Is there a gap in the truncated ν = 1/3 Haldane pseudopotential on a thin cylinder?

Spinless fermions fill an infinite row of Landau orbitals, at any filling, with H = Σ(nᵢnᵢ₊₂ + κqᵢ†qᵢ), qᵢ = cᵢ₊₁cᵢ₊₂ − λcᵢcᵢ₊₃, κ = 2 and λ = 3/2. Each nᵢnᵢ₊₂ is shared equally by the two four-site terms that contain it. In occupation numbers H = Σhᵢ, where hᵢ acts on 4 consecutive sites as (13/2)P₁ + (1/2)P₂ + (5/2)P₃ + 5P₄ + (15/2)P₅, with orthogonal projectors on
P₁: 2|0110⟩ − 3|1001⟩
P₂: the span of |0101⟩, |1010⟩
P₃: the span of |0111⟩, |1110⟩
P₄: the span of |1011⟩, |1101⟩
P₅: |1111⟩
Bound Δ, the infimum of the positive spectrum over all finite defects and domain walls between zero-energy states.

All bounds are rounded outwards (lower ones down, upper ones up). The percentage width comes from the printed bounds.

The moves conserve the count N(1). Up to period 3, the repeating pattern on which no term acts is 0.

Upper bounds. H maps a finite defect in such patterns only to other shapes and positions of it, and any positive level among these is at least Δ. A search of hundreds of defects for low levels gave these examples:
- …000 110111 000… and …000 1001111 000… form a closed class, which stays in place. On it H = [[17,−3], [−3,17]]. Here the lowest level is 14.
- …000 11 000… and …000 1001 000… form a closed class, which stays in place. On it 2H = [[4,−6], [−6,9]]. Here there is 1 zero mode, and the next level is 13/2.
- …000 101 000… cannot move. On it H = 1.

On 5 sites, h₁+h₂ splits the strings on which it acts into connected classes:
00101 (and 1 more with this spectrum): 1/2
00110 01001 (and 1 more with this spectrum): [[4,−6], [−6,9]]/2, eigenvalues 0, 13/2
00111 (and 1 more with this spectrum): 5/2
01010 (and 1 more with this spectrum): 1
01011 (and 1 more with this spectrum): 11/2
01101 10011 (and 1 more with this spectrum): [[14,−6], [−6,9]]/2, eigenvalues 5/2, 9
01110: 5
01111 (and 2 more with this spectrum): 10
10111 (and 1 more with this spectrum): 15/2
11111: 15

On 7 sites, h₁+h₂+h₃+h₄ has these lowest classes:
0000101 (and 3 more with this spectrum): 1/2
0000111 (and 3 more with this spectrum): 5/2
0001010 (and 2 more with this spectrum): 1
0001101 0010011 (and 1 more with this spectrum): [[14,−6], [−6,9]]/2, eigenvalues 5/2, 9
0001110 (and 2 more with this spectrum): 5
0010101 (and 1 more with this spectrum): 3/2
0010110 0011001 0100101 (and 1 more with this spectrum): [[15,−6,0], [−6,13,−6], [0,−6,10]]/2, characteristic polynomial 4x³ − 76x² + 403x − 525, eigenvalues 1.94, 6.27, 10.8
0011010 0100110 0101001 (and 1 more with this spectrum): [[15,−6,0], [−6,13,−6], [0,−6,11]]/2, characteristic polynomial (2x − 13)(4x² − 52x + 93), eigenvalues (13 − 2√19)/2, 13/2, (13 + 2√19)/2
0101010 (and 1 more with this spectrum): 2
0101101 0110011 1001011 (and 1 more with this spectrum): [[25,−6,0], [−6,13,−6], [0,−6,20]]/2, characteristic polynomial 4x³ − 116x² + 1013x − 2440, eigenvalues 3.96, 10.9, 14.1
0110001 1000110 1001001: [[2,0,−3], [0,2,−3], [−3,−3,9]], eigenvalues 0, 2, 11
0110101 1001101 1010011 (and 1 more with this spectrum): [[16,−6,0], [−6,23,−6], [0,−6,10]]/2, eigenvalues 7/2, 7, 14

Lower bounds. Let εₘ be the least nonzero level of m consecutive terms with open ends. Terms more than 3 apart commute, so their products are ≥ 0, and ‖h‖ ≤ 15/2. Squaring the block and adding its translates, as Knabe did, then gives Δ ≥ (mεₘ − 3² × 15/2)/(m − 3), which no length below makes positive. More flexibly, a semidefinite program makes Σᵢⱼhᵢhⱼ/(m − |i − j|) − γΣhᵢ/m + Y⊗1 − 1⊗Y ≥ 0 on the block, where Y acts on the excited states of m − 1 terms, within each class of strings that they connect. Over all translates Y cancels and only distant products are missing, so H² ≥ γH and Δ ≥ γ.
m | largest matrix | εₘ ≥ | in the class of | unknowns in Y | γ | seconds
4 | 3 | 1/2 | 0000101 | 58 | fails (≈ −2.5) | 0.2
5 | 6 | 1/2 | 00000101 | 138 | fails (≈ −2.5) | 0.2
6 | 6 | 1/2 | 000000101 | 327 | fails (≈ −2.5) | 0.3
7 | 10 | 0.499999 | 0000000101 | 760 | 0.370 | 3
8 | 10 | 0.499999 | 00000000101 | 1756 | 0.370 | 8
9 | 20 | 0.499999 | 000000000101 | 4051 | 0.370 | 37

What mattered at m = 8. Each version of that inequality is limited by a worst block state (uncertified), whose products at distance 0, 1, … add up to about the best γ, in units of its energy. With Y = 0 it has 7, 24, ≈0, 19, 19, ≈0, 24, 7% of its energy on successive terms (averaged over degenerate states), whereas Y forces equal shares.
version | % of its energy in the leading parts of h | products by distance | γ
Y = 0 | P₁: 86, P₄: 14 | 6.290, −1.890, ≈0, −6.134, ≈0, ≈0, ≈0, ≈0 | none
no products beyond distance 3 | P₁: 100 | 6.500, ≈0, ≈0, −9.000 | none
full | P₁: 100 | 6.500, ≈0, ≈0, −6.485, ≈0, ≈0, 0.355, ≈0 | 0.370

So 0.370 ≤ Δ ≤ 1, a width of 63% of the upper bound.